Confining the equilibrium size of ¹Σ⁺ in two electrons on three charges 5/4 (line with spacings R and 3R/2)

Two electrons move in the continuum around fixed point charges: X(1), X(2) and X(3) lie on a line in that order, with spacings R and 3R/2. In atomic units Ĥ = h₁ + h₂ + 1/r₁₂ + C/R, with h = −∇²/2 − (5/4)/r_X(1) − (5/4)/r_X(2) − (5/4)/r_X(3). Here C/R is the centres' exact repulsion, so C is (25/16)/1 + (25/16)/1.5 + (25/16)/2.5 ≈ 3.229. The point group is C∞v, of whose rotations about the z axis only multiples of 45° are used to sort the states. E(R) is the lowest level in ¹Σ⁺ (totally symmetric). Where is its minimum, with the shape held fixed?

Bounds are rounded outwards (lower ones down, upper ones up), C is rounded down in the bound for small R, and each chord's constant term comes from its rounded slope. Gaps and percentages come from the printed numbers, and the gaps are rounded up.

At each size, h is replaced by certified lower bounds on its levels, and 1/r₁₂ by the smaller (Q r₁₂ Q)⁻¹ on a set Q of orbital pairs. That is Bazley's lower bound on E, and it also gives a ρ below the next level. A normalized ψ of K correlated Gaussians gives the upper bound λ, with residual r = (Ĥ − λ)ψ. For a shift c that makes Ĥ + c positive, (Ĥ − E)(Ĥ − ρ)/(Ĥ + c) ≥ 0. This weighted form of Temple's inequality puts E within the gap μ(ρ + c)/(ρ − λ) of λ, for a certified μ ≥ ⟨r|(Ĥ + c)⁻¹|r⟩, rounded up far enough to cover the rounding of λ. An uncertified scan with a small basis locates the well and guides the choice of sizes. At R = 1.47, where ρ = −1.255 and c = 4.704:

K | λ | weighted gap
8 | −1.573 | 0.0656·3.449/0.318 ≤ 0.712
16 | −1.596 | 0.0212·3.449/0.341 ≤ 0.215
32 | −1.6042 | 0.00450·3.449/0.3492 ≤ 0.0445
64 | −1.60579 | 0.000582·3.449/0.35079 ≤ 0.00573
128 | −1.606000 | 5.68×10⁻⁵·3.449/0.351000 ≤ 0.000559
256 | −1.6060175 | 6.01×10⁻⁶·3.449/0.3510175 ≤ 0.0000591

The well's lowest upper bound is U = −1.6060175, at R = 1.47. Other sizes, each with its own c, can do with fewer Gaussians where they lie well above that:

R | Bazley | ρ | K | λ | weighted gap | best lower bound L | seconds
0.5 | −0.3241 | 1.312 | 8 | −0.240 | 0.0625·7.254/1.552 ≤ 0.293 | −0.3241 | 5.4
1 | −1.5351 | −0.810 | 64 | −1.50072 | 0.000442·4.761/0.69072 ≤ 0.00305 | −1.50377 | 7.9
1.31 | −1.6242 | −1.157 | 128 | −1.598027 | 4.89×10⁻⁵·3.678/0.441027 ≤ 0.000408 | −1.598435 | 16
1.42 | −1.6292 | −1.227 | 256 | −1.6052385 | 7.17×10⁻⁶·3.599/0.3782385 ≤ 0.0000683 | −1.6053068 | 30
1.455 | −1.6314 | −1.249 | 256 | −1.6059195 | 5.85×10⁻⁶·3.432/0.3569195 ≤ 0.0000563 | −1.6059758 | 37
1.47 | −1.6301 | −1.255 | 256 | −1.6060175 | 6.01×10⁻⁶·3.449/0.3510175 ≤ 0.0000591 | −1.6060766 | 42
1.498 | −1.6308 | −1.269 | 256 | −1.6059190 | 5.90×10⁻⁶·3.476/0.3369190 ≤ 0.0000609 | −1.6059799 | 32
1.53 | −1.6290 | −1.283 | 256 | −1.6053979 | 6.09×10⁻⁶·3.507/0.3223979 ≤ 0.0000663 | −1.6054642 | 39
1.63 | −1.6238 | −1.321 | 256 | −1.6014772 | 5.79×10⁻⁶·3.398/0.2804772 ≤ 0.0000702 | −1.6015474 | 33
1.95 | −1.5927 | −1.400 | 128 | −1.57586 | 7.67×10⁻⁵·3.245/0.17586 ≤ 0.00142 | −1.57728 | 11
2.8 | −1.5178 | −1.463 | 128 | −1.50501 | 9.43×10⁻⁵·3.284/0.04201 ≤ 0.00738 | −1.51239 | 13
3.75 | −1.4835 | −1.473 | 16 | −1.468 | no bound | −1.4835 | 5.8
4 | −1.4814 | −1.475 | 32 | −1.4719 | no bound | −1.4814 | 5.9
4.3 | −1.4813 | −1.477 | 8 | −1.468 | no bound | −1.4813 | 5.8
4.5 | −1.4846 | −1.479 | 16 | −1.470 | no bound | −1.4846 | 6.7
6 | −1.5088 | −1.501 | 32 | −1.485 | no bound | −1.5088 | 13
7 | −1.5121 | −1.503 | 32 | −1.494 | no bound | −1.5121 | 5.2

Scaling lengths by R turns R²Ĥ into a kinetic energy plus R times a fixed potential, so R²E is concave and lies above its chords. Between sizes a and b, R²(E − U) is therefore at least its own chord less |U|(R − a)(b − R). Give each size with L > U the reach w = R√((L − U)/|U|), rounded down. By Cauchy–Schwarz, E stays above U between two sizes whose reaches add up to more than the step between them:

R | L − U | w | w + next w, against the step
0.5 | 1.2819175 | 0.446 | 0.698 > 0.5
1 | 0.1022475 | 0.252 | 0.342 > 0.31
1.31 | 0.0075825 | 0.09 | 0.1198 > 0.11
1.42 | 0.0007107 | 0.0298 | 0.03721 > 0.035
1.455 | 0.0000417 | 0.00741 | —
1.47 | −0.0000591 | no reach | —
1.498 | 0.0000376 | 0.00724 | 0.03554 > 0.032
1.53 | 0.0005533 | 0.0283 | 0.1142 > 0.1
1.63 | 0.0044701 | 0.0859 | 0.3459 > 0.32
1.95 | 0.0287375 | 0.26 | 0.936 > 0.85
2.8 | 0.0936275 | 0.676 | 1.706 > 0.95
3.75 | 0.1225175 | 1.03 | 2.14 > 0.25
4 | 0.1246175 | 1.11 | 2.3 > 0.3
4.3 | 0.1247175 | 1.19 | 2.42 > 0.2
4.5 | 0.1214175 | 1.23 | 2.7 > 1.5
6 | 0.0972175 | 1.47 | 3.16 > 1
7 | 0.0939175 | 1.69 | —

For small R, uniting the centres and dropping the electrons' repulsion (1s², charge 15/4) gives E ≥ −14.0625 + 3.2291/R, which is at least 2.08 up to R = 0.2. Its reach there is 0.302, and 0.748 > 0.3 joins it to R = 0.5. Over R ≤ 7, then, E is lowest between R = 1.455 and 1.498 (±1.5%), which proves a local minimum. The chords there, rounded down to R²E ≥ 3.4560698 − 4.7120005R and 3.5252849 − 4.7590856R, keep E above −1.606084 and −1.606175, so that minimum is in [−1.606175, −1.6060175]. E is at least −1.4813 at R = 4.3 and down to −1.494 or less at 7, so a barrier separates the well from the latter size. Scaling a trial function of kinetic energy T from its own size a gives E(R) ≤ T(a/R)² + (λ − T)(a/R). That is weakest between R = 4.5 and 6, where T = 1.4859 and 1.5434, and keeps E below −1.443 all the way. So the barrier is between 0.1247175 and 0.163175 high. The minimum is between 0.0435175 and 0.043675 below separated centres with one 1s electron on a charge 5/4 and one 1s electron on another charge 5/4 (−25/32 − 25/32 = −1.5625), a depth known to ±0.18%. Other ways of breaking up, or of changing shape, may lie lower. Bazley's bounds alone first exceed U at R = 1 and 1.95, going outwards.